Which excitation classes a density-matrix bound needs: singlet NiH⁻, (8e, 8o)

The bond length is set to 1.51 Å. H is the Coulomb Hamiltonian of 8 electrons in the 8 natural orbitals of a ¹A₁ CASSCF/def2-SVP solution, with 11 inner orbitals (7 a₁, 2 b₁, 2 b₂) kept full. This finite model is defined by its integrals in double precision, and its lower bounds say nothing about the continuum.

Orbitals (C2v labels; outer means beyond the valence shells):
1 (b₁), 2 (b₂): Ni 3dπ
3 (a₁), 4 (a₂): Ni 3dδ
5 (b₁), 6 (b₂): outer Ni f
7 (a₁), 8 (a₂): outer Ni fδ

The determinant Φ with occupations |22220000⟩ lies at −1507.0493 hartree. E is H's lowest singlet eigenvalue, in millihartree (mEh) from there, and −E will be called the correlation energy. If operators are sorted by whether each index is filled or empty in Φ, which classes tighten the lower bound?

Energy bounds are rounded outwards (lower ones down, upper ones up). The gaps and percentages that follow come from the printed numbers.

⟨H⟩ is linear in the one- and two-electron density matrices (the moments), so its minimum under conditions that every state obeys is a lower bound, here certified in interval arithmetic. The minimizing moments are called the optimum. With annihilators a, occupations n = a†a and their total N, ⟨B†B⟩ ≥ 0 for any linear combination B of monomials aa (D), a†a† (Q) or a†a (G). For aaa (T1) or a†aa (T2), the three-electron terms cancel in ⟨B†B + BB†⟩ ≥ 0. The moments are spin-invariant, and obey the sum rules ⟨X(N − 8)⟩ = ⟨XS_z⟩ = 0 for X = 1 or a†a.

Full CI (468 ¹A₁ functions) gives a state Ψ with the leading weights |22220000⟩ 0.997, |22111100⟩ 0.00072, |11220011⟩ 0.00028 and occupations 1.999, 1.999, 1.998, 1.998, 0.002, 0.002, 0.002, 0.002. Ψ proves E ≤ −41.8951 and is numerically exact, so a lower bound's gap to that is its own slack. DQG gives E ≥ −45.48 in 0.2 s, a gap of 3.5849 mEh, or 8.6% of the correlation energy.

Write o for an annihilator on the filled orbitals 1, 2, 3 and 4, and v for one on the empty 5, 6, 7 and 8. The column Φ has ⟨B†B⟩, or ⟨B†B + BB†⟩, in Φ for a monomial B on distinct spin orbitals. Moments are uncertified. Barring one class of monomials from the B of DQG gives:
class | monomials | Φ | E ≥ without it | factor on the gap
oo (D) | C(8,2) = 28 | 1 | −46.42 | ×1.26
ov (D) | 8×8 = 64 | 0 | −45.76 | ×1.08
vv (D) | C(8,2) = 28 | 0 | −46.45 | ×1.27
o†o† (Q) | C(8,2) = 28 | 0 | −46.48 | ×1.28
o†v† (Q) | 8×8 = 64 | 0 | −45.52 | ×1.01
v†v† (Q) | C(8,2) = 28 | 1 | −46.47 | ×1.28
o†o (G) | 8×8 = 64 | 0 | −47.88 | ×1.67
o†v (G) | 8×8 = 64 | 0 | −175.3 | ×37.2
v†o (G) | 8×8 = 64 | 1 | −175.3 | ×37.2
v†v (G) | 8×8 = 64 | 0 | −48.16 | ×1.75

Without vv, the optimum violates D, for example on orbitals 3 [Ni 3dδ], 5 [outer Ni f] and 7 [outer Ni fδ]. Take B₁ = a₃↓a₃↑, B₂ = a₇↓a₇↑ and B₃ = a₅↓a₅↑.
rounded mean of | Ψ | optimum
B₁†B₁ = n₃↑n₃↓ | 0.99817 | 0.99851
B₂†B₂ = n₇↑n₇↓ | 0.00022 | 0.00048
B₃†B₃ = n₅↑n₅↓ | 0.00022 | 0.00035
B₁†B₂ = a†₃↑a†₃↓a₇↓a₇↑ | −0.00871 | −0.01188
B₁†B₃ = a†₃↑a†₃↓a₅↓a₅↑ | −0.01045 | −0.01407
B₂†B₃ = a†₇↑a†₇↓a₅↓a₅↑ | 0.00013 | −0.00014
For B = B₁ + 25B₂ + 34B₃, the last column gives ⟨B†B⟩ = 0.99851 + 625×0.00048 + 1156×0.00035 − 50×0.01188 − 68×0.01407 − 1700×0.00014 = −0.08565, against 0.46489 in Ψ.

Without o†o†, the optimum violates Q, for example on orbitals 1, 2 [Ni 3dπ] and 7 [outer Ni fδ]. Take B₁ = a†₇↑a†₇↓, B₂ = a†₁↑a†₁↓ and B₃ = a†₂↑a†₂↓.
rounded mean of | Ψ | optimum
B₁†B₁ = (1−n₇↑)(1−n₇↓) = 1 − n₇↑ − n₇↓ + n₇↑n₇↓ | 0.99870 | 0.99892
B₂†B₂ = (1−n₁↑)(1−n₁↓) = 1 − n₁↑ − n₁↓ + n₁↑n₁↓ | 0.00015 | 0.00027
B₃†B₃ = (1−n₂↑)(1−n₂↓) = 1 − n₂↑ − n₂↓ + n₂↑n₂↓ | 0.00015 | 0.00027
B₁†B₂ = a₇↓a₇↑a†₁↑a†₁↓ = a†₁↑a†₁↓a₇↓a₇↑ | −0.00839 | −0.01482
B₁†B₃ = a₇↓a₇↑a†₂↑a†₂↓ = a†₂↑a†₂↓a₇↓a₇↑ | −0.00839 | −0.01482
B₂†B₃ = a₁↓a₁↑a†₂↑a†₂↓ = a†₂↑a†₂↓a₁↓a₁↑ | 0.00015 | −0.00004
For B = B₁ + 24B₂ + 24B₃, the last column gives ⟨B†B⟩ = 0.99892 + 576×0.00027 + 576×0.00027 − 48×0.01482 − 48×0.01482 − 1152×0.00004 = −0.15884, against 0.53886 in Ψ.

Without o†v, the optimum violates G, for example on orbitals 1 [Ni 3dπ], 3, 4 [Ni 3dδ], 5, 6 [outer Ni f] and 7 [outer Ni fδ]. Take B₁ = a†₆↑a₄↑, B₂ = a†₃↑a₅↑ and B₃ = a†₁↑a₇↑.
rounded mean of | Ψ | optimum
B₁†B₁ = n₄↑(1−n₆↑) = n₄↑ − n₄↑n₆↑ | 0.9986 | 0.9964
B₂†B₂ = (1−n₃↑)n₅↑ = n₅↑ − n₃↑n₅↑ | 0.0006 | 0.0036
B₃†B₃ = (1−n₁↑)n₇↑ = n₇↑ − n₁↑n₇↑ | 0.0003 | 0.0036
B₁†B₂ = a†₄↑a₆↑a†₃↑a₅↑ = a†₃↑a†₄↑a₆↑a₅↑ | −0.0155 | −0.0588
B₁†B₃ = a†₄↑a₆↑a†₁↑a₇↑ = −a†₁↑a†₄↑a₇↑a₆↑ | −0.0059 | −0.0394
B₂†B₃ = a†₅↑a₃↑a†₁↑a₇↑ = −a†₁↑a†₅↑a₇↑a₃↑ | 0.0004 | 0.0000
For B = B₁ + 9B₂ + 6B₃, the last column gives ⟨B†B⟩ = 0.9964 + 81×0.0036 + 36×0.0036 − 18×0.0588 − 12×0.0394 + 108×0.0000 = −0.1136, against 0.7514 in Ψ.

Now add one three-index class to DQG. An eigenvalue is the least value of a condition's mean square over B with coefficients of norm 1, here at the DQG optimum (– if above −10⁻⁵).
class | monomials | Φ | eigenvalue | E ≥ | gap closed
ooo (T1) | C(8,3) = 56 | 1 | – | −45.48 | 0%
oov (T1) | C(8,2)×8 = 224 | 0 | −0.00028 | −43.502 | 55%
ovv (T1) | 8×C(8,2) = 224 | 0 | −0.00022 | −43.704 | 50%
vvv (T1) | C(8,3) = 56 | 1 | – | −45.48 | 0%
o†oo (T2) | 8×C(8,2) = 224 | 0 | – | −45.48 | 0%
o†ov (T2) | 8×8×8 = 512 | 0 | −0.00024 | −43.734 | 49%
o†vv (T2) | 8×C(8,2) = 224 | 1 | – | −45.48 | 0%
v†oo (T2) | 8×C(8,2) = 224 | 1 | – | −45.48 | 0%
v†ov (T2) | 8×8×8 = 512 | 0 | −0.00027 | −43.424 | 57%
v†vv (T2) | 8×C(8,2) = 224 | 0 | – | −45.48 | 0%

Within v†ov, the DQG optimum violates T2, for example on orbitals 1, 2 [Ni 3dπ] and 7, 8 [outer Ni fδ]. Take B₁ = a†₇↓a₈↑a₂↑ and B₂ = a†₇↓a₇↑a₁↑ (braces are anticommutators).
rounded mean of | Ψ | DQG
{B₁†, B₁} = n₂↑(1−n₇↓)n₈↑ + (1−n₂↑)n₇↓(1−n₈↑) = n₇↓ − n₂↑n₇↓ + n₂↑n₈↑ − n₇↓n₈↑ | 0.000415 | 0.000317
{B₂†, B₂} = n₁↑n₇↑(1−n₇↓) + (1−n₁↑)(1−n₇↑)n₇↓ | 0.000296 | 0.000127
{B₁†, B₂} = [(1−n₇↓) + n₇↓]a†₂↑a†₈↑a₇↑a₁↑ = a†₂↑a†₈↑a₇↑a₁↑ | −0.000236 | −0.000256
In the last column the cross term's size exceeds the Cauchy–Schwarz limit √(0.000317×0.000127) = 0.000201. For B = B₁ + B₂, ⟨B†B + BB†⟩ = 0.000317 + 0.000127 − 2×0.000256 = −0.000068, against 0.000239 in Ψ. Alone, this 2×2 block gains next to nothing.

Two classes in the same B also bring their cross terms. The best six of the 21 pairs within T1 or T2:
pair | their separate shares | E ≥ | gap closed
o†vv with v†ov | 0% and 57% | −42.396 | 86%
o†ov with v†oo | 49% and 0% | −42.601 | 80%
o†oo with v†ov | 0% and 57% | −42.602 | 80%
o†ov with v†vv | 49% and 0% | −42.807 | 75%
oov with vvv | 55% and 0% | −42.875 | 73%
ooo with ovv | 0% and 50% | −43.233 | 63%

Across o†vv and v†ov, the DQG optimum violates T2, for example on orbitals 3, 4 [Ni 3dδ], 5, 6 [outer Ni f] and 7, 8 [outer Ni fδ]. Take B₁ = a†₃↓a₈↑a₆↑, B₂ = a†₃↓a₇↑a₅↑, B₃ = a†₇↓a₆↑a₄↑ and B₄ = a†₇↓a₅↑a₃↑, with {B₁†, B₄} = {B₂†, B₃} = 0.
rounded mean of | Ψ | DQG
{B₁†, B₁} = (1−n₃↓)n₆↑n₈↑ + n₃↓(1−n₆↑)(1−n₈↑) = n₃↓ − n₃↓n₆↑ − n₃↓n₈↑ + n₆↑n₈↑ | 0.997656 | 0.997971
{B₂†, B₂} = (1−n₃↓)n₅↑n₇↑ + n₃↓(1−n₅↑)(1−n₇↑) | 0.997682 | 0.997957
{B₃†, B₃} = n₄↑n₆↑(1−n₇↓) + (1−n₄↑)(1−n₆↑)n₇↓ | 0.000385 | 0.000391
{B₄†, B₄} = n₃↑n₅↑(1−n₇↓) + (1−n₃↑)(1−n₅↑)n₇↓ | 0.000410 | 0.000377
{B₁†, B₂} = [(1−n₃↓) + n₃↓]a†₆↑a†₈↑a₇↑a₅↑ = a†₆↑a†₈↑a₇↑a₅↑ | 0.000069 | 0.000021
{B₁†, B₃} = [n₆↑ + (1−n₆↑)]a†₇↓a†₈↑a₄↑a₃↓ = a†₇↓a†₈↑a₄↑a₃↓ | −0.007108 | −0.010331
{B₂†, B₄} = [n₅↑ + (1−n₅↑)]a†₇↑a†₇↓a₃↓a₃↑ = a†₇↑a†₇↓a₃↓a₃↑ | −0.008709 | −0.009725
{B₃†, B₄} = [(1−n₇↓) + n₇↓]a†₄↑a†₆↑a₅↑a₃↑ = a†₄↑a†₆↑a₅↑a₃↑ | 0.000318 | 0.000319
For B = B₁ − B₂ + 73B₃ − 73B₄, the last column gives ⟨B†B + BB†⟩ = 0.997971 + 0.997957 + 5329×0.000391 + 5329×0.000377 − 2×0.000021 − 146×0.010331 − 146×0.009725 − 10658×0.000319 = −0.239520, against 0.533229 in Ψ. Alone, this 4×4 block gives E ≥ −45.45, closing 0.8% of the gap.

Across o†ov and v†oo, the DQG optimum violates T2, for example on orbitals 1, 2 [Ni 3dπ], 3, 4 [Ni 3dδ] and 7, 8 [outer Ni fδ]. Take B₁ = a†₇↓a₄↑a₂↑, B₂ = a†₇↓a₃↑a₁↑, B₃ = a†₃↓a₈↑a₂↑ and B₄ = a†₃↓a₇↑a₁↑, with {B₁†, B₄} = {B₂†, B₃} = 0.
rounded mean of | Ψ | DQG
{B₁†, B₁} = n₂↑n₄↑(1−n₇↓) + (1−n₂↑)(1−n₄↑)n₇↓ = n₇↓ + n₂↑n₄↑ − n₂↑n₇↓ − n₄↑n₇↓ | 0.997881 | 0.998175
{B₂†, B₂} = n₁↑n₃↑(1−n₇↓) + (1−n₁↑)(1−n₃↑)n₇↓ | 0.997907 | 0.998161
{B₃†, B₃} = n₂↑(1−n₃↓)n₈↑ + (1−n₂↑)n₃↓(1−n₈↑) | 0.000309 | 0.000341
{B₄†, B₄} = n₁↑(1−n₃↓)n₇↑ + (1−n₁↑)n₃↓(1−n₇↑) | 0.000334 | 0.000327
{B₁†, B₂} = [(1−n₇↓) + n₇↓]a†₂↑a†₄↑a₃↑a₁↑ = a†₂↑a†₄↑a₃↑a₁↑ | −0.000069 | −0.000037
{B₁†, B₃} = −[n₂↑ + (1−n₂↑)]a†₃↓a†₄↑a₈↑a₇↓ = −a†₃↓a†₄↑a₈↑a₇↓ | 0.007108 | 0.010331
{B₂†, B₄} = −[n₁↑ + (1−n₁↑)]a†₃↑a†₃↓a₇↓a₇↑ = −a†₃↑a†₃↓a₇↓a₇↑ | 0.008709 | 0.009725
{B₃†, B₄} = [(1−n₃↓) + n₃↓]a†₂↑a†₈↑a₇↑a₁↑ = a†₂↑a†₈↑a₇↑a₁↑ | −0.000236 | −0.000256
For B = B₁ + B₂ − 77B₃ − 77B₄, the last column gives ⟨B†B + BB†⟩ = 0.998175 + 0.998161 + 5929×0.000341 + 5929×0.000327 − 2×0.000037 − 154×0.010331 − 154×0.009725 − 11858×0.000256 = −0.167438, against 0.573691 in Ψ. Alone, this 4×4 block gains next to nothing.

From the best pair, classes are added according to the eigenvalue that they expose at the last optimum.
added | eigenvalue | spin-adapted operators | E ≥ | gap over −E | DQG gap closed | seconds
o†vv, v†ov | −0.00029 | 280 | −42.396 | 1.2% | 86% | 0.4
o†oo | −0.00003 | 368 | −41.9011 | 0.014% | 99.8% | 1.1
o†ov, v†oo, v†vv, ooo, oov, ovv, vvv | not calculated | 960 | −41.8971 | 0.0048% | 99.9% | 3.3

With 29% of the operators, o†vv and v†ov bring 86% of what all of T1 and T2 bring.